Sturmian bounds for H₆⁵⁺ as a piece of the body-centred cubic lattice

Nuclei 1–6, each of charge 1, are fixed at (0,1,0), (1,0,1), (2,1,0), (2,1,2), (2,3,2) and (3,2,1), in units of 3/√3. An electron in ℝ³, at distances r₁, …, r₆ from them, has H = −½Δ − 1/r₁ − … − 1/r₆ in atomic units. We enclose its ground energy E.

Bounds are rounded outwards (lower ones down, upper ones up), and the ratios Mv/v up for E's lower bound and down for its upper one. Gaps and percentages of −E come from the printed bounds.

The point group C₂ makes the sites within {1,5}, {2,6} and {3,4} equivalent. The table gives the distances Rᵢⱼ, the potential of the other charges Zⱼ, and ⟨H⟩ (rounded up) in each nucleus's own 1s orbital. Distances, overlaps and matrices are shown rounded, but used unrounded.
site | to 1 | to 2 | to 3 | to 4 | to 5 | to 6 | Σ Zⱼ/Rᵢⱼ | 1s energy
1 | 0 | 3 | 3.46 | 4.90 | 6 | 5.74 | 1.17 | −1.66
2 | 3 | 0 | 3 | 3 | 5.74 | 4.90 | 1.38 | −1.86
3 | 3.46 | 3 | 0 | 3.46 | 4.90 | 3 | 1.45 | −1.93
Site 3 gives E ≤ −1.93, and merging all 6 units of charge gives E ≥ −18.

In the inner product of −½Δ + k²/2, k/rᵢ = Σₙ Pᵢₙ/n, where Pᵢₙ projects on the n² Sturmians of shell n about site i (hydrogen orbitals, all with exponent k). So H ≥ −k²/2 exactly when K = Σ ZᵢPᵢₙ/n is at most k (Birman–Schwinger). Past shell N, replacing 1/n by 1/(N+1) raises K and gives a lower bound on E, while replacing it by 0 gives an upper bound. As Σₙ Pᵢₙ = 1, either leaves a finite matrix.

For N = 1, K ≤ 3 + ½Σ ZᵢPᵢ₁, and that sum's nonzero eigenvalues are those of Mᵢⱼ = S(Rᵢⱼ)Zⱼ, with the overlap S(R) = (1+kR)e^(−kR). For a positive v, the top one lies between the least and greatest (Mv)ᵢ/vᵢ (Collatz–Wielandt). At k = 3.55, S(3) = 0.00028 and the rest are under 0.0005. With v = 1 the greatest ratio is 1.001. So K ≤ 3 + 1.001/2 ≤ 3.55, and E ≥ −6.30125.
For the upper bound, K ≥ Σ ZᵢPᵢ₁. At k = 1.28, S(3) = 0.104, S(3.46) = 0.064, S(4.90) = 0.014, S(5.74) = 0.0054 and S(6) = 0.0040. Here are M, with its columns summed over equivalent sites, and a v:
M | 1,5 | 2,6 | 3,4 | v | Mv/v
1 | 1.004 | 0.109 | 0.078 | 2 | 1.285
2 | 0.109 | 1.014 | 0.208 | 3 | 1.294
3 | 0.078 | 0.208 | 1.064 | 3 | 1.324
So K reaches 1.285 ≥ 1.28, and E ≤ −0.8192.

More shells, with k tuned, give these bounds in interval arithmetic. Only functions invariant under C₂ are needed, as the ground state is positive.
N | functions | tail 6/(N+1) | lower | upper | gap/(−E) | time
1 | 3 | 3 | −6.13 | −0.83 | 248% | 40 ms
2 | 15 | 2 | −3.58 | −1.17 | 113% | 40 ms
3 | 42 | 3/2 | −2.62 | −1.55 | 50% | 40 ms
4 | 90 | 6/5 | −2.30 | −1.83 | 22% | 60 ms
6 | 273 | 6/7 | −2.173 | −2.084 | 4.2% | 0.2 s
8 | 612 | 2/3 | −2.154 | −2.124 | 1.4% | 1.0 s
12 | 1950 | 6/13 | −2.1459 | −2.1372 | 0.41% | 9.3 s
From N = 8 to 12 the gap falls like N^−3.1. The upper bound passes site 3's −1.93 by N = 6. An uncertified Ritz calculation in 294 Gaussians gives −2.1426.

A cut only misprices the weight beyond it. Here, uncertified, are the N = 12 trial state's weights ⟨Pᵢₙ⟩ in percent, the Gaussians' ⟨1/rᵢ⟩ = −∂E/∂Zᵢ, and the same derivative of the N = 2 lower bound.
site | n=1 | 2 | 3 | 4 | 5 | 6 | 7 | n>7 | ⟨1/rᵢ⟩ | at N=2
1 | 1.1 | 3.4 | 11.0 | 23.1 | 26.8 | 17.5 | 8.4 | 8.7 | 0.276 | 0.982
2 | 9.6 | 14.8 | 23.0 | 25.6 | 15.8 | 5.5 | 2.0 | 3.7 | 0.441 | 1.27
3 | 18.5 | 21.7 | 24.4 | 21.0 | 9.1 | 1.7 | 1.2 | 2.4 | 0.558 | 1.27
So ⟨−½Δ⟩ ≈ −2.143 + 2×0.276 + 2×0.441 + 2×0.558 ≈ 0.41. Cutting only some sites from 8 shells to 2 drops the lower bound from −2.154 to −2.555 for {1,5} (19% of −E), −2.383 for {2,6} (11%) and −2.328 for {3,4} (8.1%).

Changing the charge of {2,6}, at N = 8:
charge | E
0.25 | [−1.568, −1.541]
0.5 | [−1.751, −1.726]
0.75 | [−1.944, −1.919]
1 | [−2.154, −2.124]
1.25 | [−2.408, −2.350]
1.5 | [−2.77, −2.60]
E is concave in it, with slope −2⟨1/r₂⟩. So the chords from 1 to 0.5 and 1.25 prove 0.37 ≤ ⟨1/r₂⟩ ≤ 0.568.